An electron and a repulsive charge in a hard sphere with an electric field

In atomic units and without spin, H = ½p² + 1/r + 0.4z in the continuum ball r < 3, with ψ = 0 at its wall. Enclose E, the lowest level with L_z = 1. Levels are counted within that sector.

Bounds are rounded outwards (lower ones and floors down, upper ones up). Gaps come from the printed numbers.

Split off U = 0.4z, which is at least −1.2 in the ball. The rest separates, and local energies bound its first levels:
level | orbital | at least | with U = −1.2
1 | 2p | 1.720 | 0.520
2 | 3d | 2.382 | 1.182
3 | 4f | 3.214 | 2.014
4 | 3p | 4.083 | 2.883

Try f = r(3 − r)Y(1, 1), where Y(ℓ, m) are normalized spherical harmonics with Condon–Shortley signs.
  zY(1, 1) = r[(√5/5)Y(2, 1)], and ⟨r⟩ = 15/8.
With ⟨½p²⟩ = 7/6 and ⟨1/r⟩ = 7/12, E ≤ 7/6 + 7/12 ≤ 1.750, and the variance is 0.4711. Temple's bound E ≥ ⟨H⟩ − variance/(ρ − ⟨H⟩) needs a floor ρ under level 2 but above ⟨H⟩, and 1.182 is too low.

To raise it, replace U by sU − 1.2(1 − s), so that every level rises with s. A floor ρ for one level then stays valid at larger s. There, each negative root of (H − ρ)v = μ(H − ρ)²v in a basis gives a floor ρ + 1/μ for one of the levels below (Lehmann). With 105 polynomials, and each s chosen beforehand from their Ritz values:
s | floor used | new floors, from level 1 | seconds, given the matrices
0.7 | 2.883 for level 4 | 1.278, 2.012, 2.853 | 0.005
1 | 2.853 for level 3 | 1.560, 2.357 | 0.004
With ρ = 2.357 as the floor for level 2, the single function f gives E ≥ 1.7500 − 0.4711/0.607 ≥ 0.97. Three orthogonal functions, each normalized, do better:
function | row of H | row of H² | coefficient
r(3 − r)Y(1, 1) | 1.7500, 0.3464, 0 | 3.5336, 1.5011, 0.3343 | 10
r²(3 − r)Y(2, 1) | 0.3464, 2.5000, 0.6031 | 1.5011, 8.0475, 9.7476 | −6
r²(3 − r)(r − 21/10)Y(2, 1) | 0, 0.6031, 5.9656 | 0.3343, 9.7476, 55.7092 | 1
That mixture has ⟨H⟩ ≈ 222.1604/137 ≈ 1.6216, ⟨H²⟩ ≈ 408.362/137 ≈ 2.9807 and variance 0.351, so 1.14 ≤ E ≤ 1.63.

Lehmann's lower bound is Temple's for the best mixture. Here it and Ritz's upper bound use polynomials in r, x, y and z that vanish at the wall, and Δ ≈ 0.797 is the distance to level 2.
degree | functions | Lehmann from 2.357 | Ritz | gap/Δ | seconds, given the matrices
2 | 1 | 0.97 | 1.76 | 0.99 | 0.004
3 | 3 | 1.26 | 1.62 | 0.45 | 0.004
4 | 6 | 1.550 | 1.568 | 0.023 | 0.004
5 | 10 | 1.5572 | 1.5607 | 0.0044 | 0.004
6 | 15 | 1.56009 | 1.56030 | 2.6e-4 | 0.004
8 | 28 | 1.5602580 | 1.5602607 | 3.4e-6 | 0.004
10 | 45 | 1.5602605438 | 1.5602605468 | 3.8e-9 | 0.005
The first floor, 1.182, is below E itself.

The best function has ⟨z⟩ ≈ −0.744 (f has 0), and its largest weights are 0.8095 on Y(1, 1), 0.1794 on Y(2, 1), 0.0108 on Y(3, 1), 2.8e-4 on Y(4, 1) and 3.8e-6 on Y(5, 1) (uncertified).

Scaling the applied field:
factor | steps in s | level 2's floor before | after | lower | upper
0.1 | 1 | 2.262 | 2.382 | 1.71877 | 1.71878
0.3 | 1 | 2.022 | 2.381 | 1.70497 | 1.70498
0.7 | 1 | 1.542 | 2.332 | 1.63884 | 1.63885
1 | 2 | 1.182 | 2.357 | 1.56026 | 1.56027
1.3 | 2 | 0.822 | 2.331 | 1.46162 | 1.46163